Replacing the long-range repulsion in a 12-dot piece of the triangular lattice by a short-range lower bound

The dots, with one orbital each, lie on a triangular grid:

 1   2   3       4
   5       6   7   8
 9  10  11          12

The 15 nearest-neighbour bonds are 1–2–3, 6–7–8, 9–10–11, 1–5, 2–5, 3–6, 4–7, 4–8, 5–9, 5–10, 6–11 and 8–12. The Hamiltonian is H = −t Σ hᵢⱼ + U Σ nᵢ↑nᵢ↓ + Σ Vᵢⱼnᵢnⱼ, where hᵢⱼ = Σσ (c†ᵢσ cⱼσ + h.c.) hops along a bond. Here t = 1 and U = 20, so energies are in units of t. The last sum has each pair of dots once. At r spacings apart, Vᵢⱼ is 6/r rounded to 0.01.

E₀ is the lowest energy of this finite extended Hubbard model with three electrons. How much of the repulsion can a short-range model keep, while staying below it as an operator?

Bounds are rounded outwards (lower ones down, upper ones up), and the uniform repulsion W is rounded down. Errors come from the printed numbers.

Up to one-body terms the repulsion is ½Σᵢⱼ Vᵢⱼnᵢnⱼ, with Vᵢᵢ = U. Some of its rows are:
dot 1: 20.00, 6.00, 3.00, 1.50, 6.00, 2.27, 1.66, 1.31, 3.46, 3.00, 2.27, 1.13
dot 2: 6.00, 20.00, 6.00, 2.00, 6.00, 3.46, 2.27, 1.66, 3.00, 3.46, 3.00, 1.38
dot 3: 3.00, 6.00, 20.00, 3.00, 3.46, 6.00, 3.46, 2.27, 2.27, 3.00, 3.46, 1.73
dot 4: 1.50, 2.00, 3.00, 20.00, 1.66, 3.46, 6.00, 6.00, 1.38, 1.73, 2.27, 3.00
dot 5: 6.00, 6.00, 3.46, 1.66, 20.00, 3.00, 2.00, 1.50, 6.00, 6.00, 3.46, 1.31
dot 6: 2.27, 3.46, 6.00, 3.46, 3.00, 20.00, 6.00, 3.00, 2.27, 3.46, 6.00, 2.27

Put xᵢ = nᵢ − ρᵢ, with ρ = (0.33, 0.3, 0.18, 0.18, 0.24, 0.14, 0.13, 0.44, 0.3, 0.31, 0.19, 0.26) rounded from the density of H's numerical ground state and adjusted so that Σxᵢ = 0; all eigenvalues below are on such neutral vectors. If V − W is positive semidefinite on them, dropping ½x·(V − W)x can only lower the energy. This is Onsager's argument, and it leaves the repulsion W and a one-body potential. The simpler model's ground state, tried in the full H, also gives an upper bound. A uniform on-site W can be as large as V's least eigenvalue, 11.700, whose charge pattern is (0.01, −0.31, 0.38, −0.08, 0.28, −0.56, 0.33, −0.15, 0.0002, −0.30, 0.36, 0.04). With W = 11.7, the dropped term's mean in H's numerical ground state is spread over V's eigenvectors as follows.

eigenvalue v | ⟨x²⟩ along it | ½(v − 11.7)⟨x²⟩
11.700 | 0.1988 | 0.000
12.550 | 0.2734 | 0.116
12.633 | 0.2818 | 0.131
12.874 | 0.2924 | 0.172
13.576 | 0.2339 | 0.219
14.785 | 0.2085 | 0.322
15.805 | 0.2623 | 0.538
17.444 | 0.2079 | 0.597
21.205 | 0.0845 | 0.402
21.543 | 0.1008 | 0.496
30.544 | 0.0269 | 0.253

A small semidefinite program then chooses, for each of three ranges, a W that is positive semidefinite on neutral vectors and makes that mean nearly least, and V − W ⪰ 0 is checked exactly after rounding. The longest-ranged W is not shown. The table has each entry where some W isn't 0.

dot or pair | V | W on-site | W up to one bond
1 | 20.00 | 14.15 | 15.66
2 | 20.00 | 11.59 | 15.94
3 | 20.00 | 12.35 | 15.39
4 | 20.00 | 13.40 | 15.07
5 | 20.00 | 12.01 | 15.26
6 | 20.00 | 9.83 | 15.33
7 | 20.00 | 12.80 | 14.45
8 | 20.00 | 11.59 | 16.56
9 | 20.00 | 14.18 | 16.29
10 | 20.00 | 11.44 | 15.96
11 | 20.00 | 12.94 | 15.04
12 | 20.00 | 14.78 | 17.89
1–2 | 6.00 | 0 | 2.31
1–5 | 6.00 | 0 | 1.74
2–3 | 6.00 | 0 | 2.28
2–5 | 6.00 | 0 | 2.07
3–6 | 6.00 | 0 | 2.01
4–7 | 6.00 | 0 | 1.14
4–8 | 6.00 | 0 | 2.07
5–9 | 6.00 | 0 | 2.01
5–10 | 6.00 | 0 | 2.16
6–7 | 6.00 | 0 | 2.02
6–11 | 6.00 | 0 | 2.09
7–8 | 6.00 | 0 | 1.70
8–12 | 6.00 | 0 | 3.40
9–10 | 6.00 | 0 | 2.58
10–11 | 6.00 | 0 | 2.08

Each interacting model's energy is certified by Cholesky factorization in every spin sector, in about 0.06 s. The best determinant found gives 0.785, which is 0.351 above the last row's upper bound. Errors are measured from that bound, as shares of this correlation energy.

W | largest eigenvalue of V − W | dropped term's mean in H's state | Σ⟨nᵢ↑nᵢ↓⟩ in the simpler model | E₀ ≥ | E₀ ≤ | lower bound's error
none (Hartree) | 30.54 | 15.948 | 0.40 | −19.476 | 12.728 | 5672%
uniform on-site | 18.84 | 3.246 | 0.01 | −3.704 | 2.450 | 1179%
on-site | 17.84 | 2.225 | 0.01 | −2.481 | 2.180 | 830%
up to one bond | 9.94 | 0.588 | 0.004 | −0.246 | 0.648 | 194%
up to two bonds | 5.09 | 0.208 | 0.003 | 0.198 | 0.495 | 67%
all of V | 0.00 | 0.000 | 0.003 | 0.433 | 0.434 | –

A lower bound loses the dropped mean plus whatever the simpler model gains by relaxing: in the row “on-site”, 2.225 + 0.690 = 2.915. Cutting V off in the fluctuations x, while keeping the one-body potential, isn't safe. Taking U alone or U and the bonds' Vᵢⱼ as W leaves least eigenvalues of −8.30 and −7.86 in V − W, and gives energies of about 5.595 and 1.009, both above E₀.